The equation of state of the Kondo lattice model on the ladder with unequal legs

Spin-½ electrons move on an infinite one-dimensional lattice with sites A and B in each cell. Each site i also has a localized spin ½, labelled i′. Each cell's bonds, with the far end's cell offset in brackets, are of three types:
  α (one leg): A–A(1), with t = 1
  β (the other leg): B–B(1), with t = 0.8
  γ (rungs): A–B, with t = 1
Each site has three bonds.

  H = −Σ_bonds t T_ij + Σ_sites J_K S_i·S_i′,

with T_ij = Σ_σ (c†_iσ c_jσ + h.c.), n_i = n_i↑ + n_i↓ and S_i the spin at i. Here J_K = 0.5. Let e(n) be the ground-state energy per site at n electrons per site. What do bounds on it prove about the chemical potential, the charge gap at n = 1 and phase separation?

Bounds are rounded outwards (lower ones down, upper ones up), and the lines' intercepts down. Percentages come from the printed numbers.

Lower bounds come from Anderson's argument. In a symmetry-averaged state equivalent terms have equal means, so one cell of H − μ Σ n_i has the same mean as any cluster operator h with the same total coefficient for each type of term. That mean is at least the lowest level of h over all particle numbers, or the sum of these if several clusters share h. The coefficients are optimized on the sites A0 B0 A1 (I) and A0 B0 B1 (II), and then on A0 B0 A1 B1 A2, there with T_ij and S_i·S_j allowed on further pairs, in 6 s a point. Sites are named by position, so B1 is site B of cell 1. Upper bounds are from matrix-product states of bond dimension up to 56. The gap between the two is given relative to the energy that the upper bound gains over uncorrelated sites, filled at random so as to minimize just the on-site terms.

At n = 1, with sites numbered from 1 as listed, the coefficients on three sites round to
  h on I = −T_13 − 0.55 T_12 + 0.5 S_1·S_1′.
  h on II = −0.8 T_23 − 0.45 T_12 + 0.5 S_2·S_2′.
With 0, 1, 2, … electrons the lowest levels are about 0.00, −1.34, −2.294, −2.294, −2.294, −1.34, 0.00 on I; 0.00, −1.12, −1.850, −1.850, −1.850, −1.12, 0.00 on II. The proved minima give e ≥ [−2.2941 − 1.8505]/2 ≥ −2.073.

The table's other lower bounds, including all those on 5 sites, come from separate certificates that are not shown. Unless stated otherwise, what follows uses the better lower bound in each row. Each certificate holds at every density, as a line of slope μ below e(n).
n | lower bound, 3 sites | lower bound, 5 sites | upper bound | uncorrelated sites | gap | the better bound's line
1/6 | −0.508 | −0.503 | −0.465 | −0.063 | 9.5% | −0.001 − 3.013n
1/4 | −0.762 | −0.735 | −0.667 | −0.094 | 12% | −0.068 − 2.668n
1/3 | −1.011 | −0.957 | −0.842 | −0.125 | 16% | −0.069 − 2.665n
1/2 | −1.451 | −1.248 | −1.091 | −0.188 | 17% | −0.73 − 1.037n
2/3 | −1.875 | −1.411 | −1.222 | −0.250 | 19% | −0.781 − 0.945n
3/4 | −1.955 | −1.480 | −1.250 | −0.281 | 24% | −0.98 − 0.667n
1 | −2.073 | −1.613 | −1.350 | −0.375 | 27% | −1.613
7/6 | −2.017 | −1.532 | −1.287 | −0.313 | 25% | −2.245 + 0.611n
5/4 | −1.955 | −1.480 | −1.252 | −0.281 | 23% | −2.313 + 0.666n
Exactly, e(0) = 0 and e(2) = 0.

Since e is convex, its slopes on either side of n lie between those of any chords to a lower and a higher density. The best chords give:
  n = 1/6: μ ≥ (−0.503 − 0)/(1/6) ≥ −3.02 and μ ≤ (−0.842 + 0.503)/(1/6) ≤ −2.03
  n = 1/4: μ ≥ (−0.735 − 0)/0.25 ≥ −2.94 and μ ≤ (−1.091 + 0.735)/0.25 ≤ −1.42
  n = 1/3: μ ≥ (−0.957 − 0)/(1/3) ≥ −2.88 and μ ≤ (−1.091 + 0.957)/(1/6) ≤ −0.80
  n = 1/2: μ ≥ (−1.248 + 0.667)/0.25 ≥ −2.33 and μ ≤ (−1.350 + 1.248)/0.5 ≤ −0.20
  n = 2/3: μ ≥ (−1.411 + 0.842)/(1/3) ≥ −1.71 and μ ≤ (−1.350 + 1.411)/(1/3) ≤ 0.19
  n = 3/4: μ ≥ (−1.480 + 0.842)/(5/12) ≥ −1.54 and μ ≤ (−1.252 + 1.480)/0.5 ≤ 0.46
  n = 1: μ ≥ (−1.613 + 1.091)/0.5 ≥ −1.05 and μ ≤ (−1.252 + 1.613)/0.25 ≤ 1.45
  n = 7/6: μ ≥ (−1.532 + 1.222)/0.5 ≥ −0.62 and μ ≤ (0 + 1.532)/(5/6) ≤ 1.84
  n = 5/4: μ ≥ (−1.480 + 1.222)/(7/12) ≥ −0.45 and μ ≤ (0 + 1.480)/0.75 ≤ 1.98
The charge gap at n = 1, the jump of the slope, is at most 1.45 + 1.05 = 2.5. Chords cannot show that it is positive.

If two densities coexist, e is linear between them. That rules out these pairs, and any that enclose them:
  0 and 1/2: mixed with weights 2/3 and 1/3, they have energy at least −0.416, but e(1/6) ≤ −0.465;
  1/6 and 2/3: mixed with weights 2/3 and 1/3, they have energy at least −0.806, but e(1/3) ≤ −0.842;
  1/4 and 1: mixed with weights 2/3 and 1/3, they have energy at least −1.028, but e(1/2) ≤ −1.091;
  1/3 and 7/6: mixed with weights 3/5 and 2/5, they have energy at least −1.187, but e(2/3) ≤ −1.222;
  1 and 2: mixed with weights 3/4 and 1/4, they have energy at least −1.210, but e(5/4) ≤ −1.252.

At a given μ the density minimizes e − μn. A line a + sn and a trial value Φ of e − μn then require a + (s − μ)n ≤ Φ.
  At μ = −2.3 the state with n = 1/4 reaches −0.092, so n ≥ (−0.092 + 0.001)/(−3.013 + 2.3) ≥ 0.12 and n ≤ (−0.092 + 0.730)/(−1.037 + 2.3) ≤ 0.51.
  At μ = −1.5 the state with n = 1/3 reaches −0.342, so n ≥ (−0.342 + 0.068)/(−2.668 + 1.5) ≥ 0.23 and n ≤ (−0.342 + 0.980)/(−0.667 + 1.5) ≤ 0.77.
  At μ = −0.8 the state with n = 1/2 reaches −0.691, so n ≥ (−0.691 + 0.069)/(−2.665 + 0.8) ≥ 0.33 and n ≤ (−0.691 + 2.245)/(0.611 + 0.8) ≤ 1.11.
  At μ = −0.1 the state with n = 1 reaches −1.250, so n ≥ (−1.250 + 0.781)/(−0.945 + 0.1) ≥ 0.55 and n ≤ (−1.250 + 2.313)/(0.666 + 0.1) ≤ 1.39.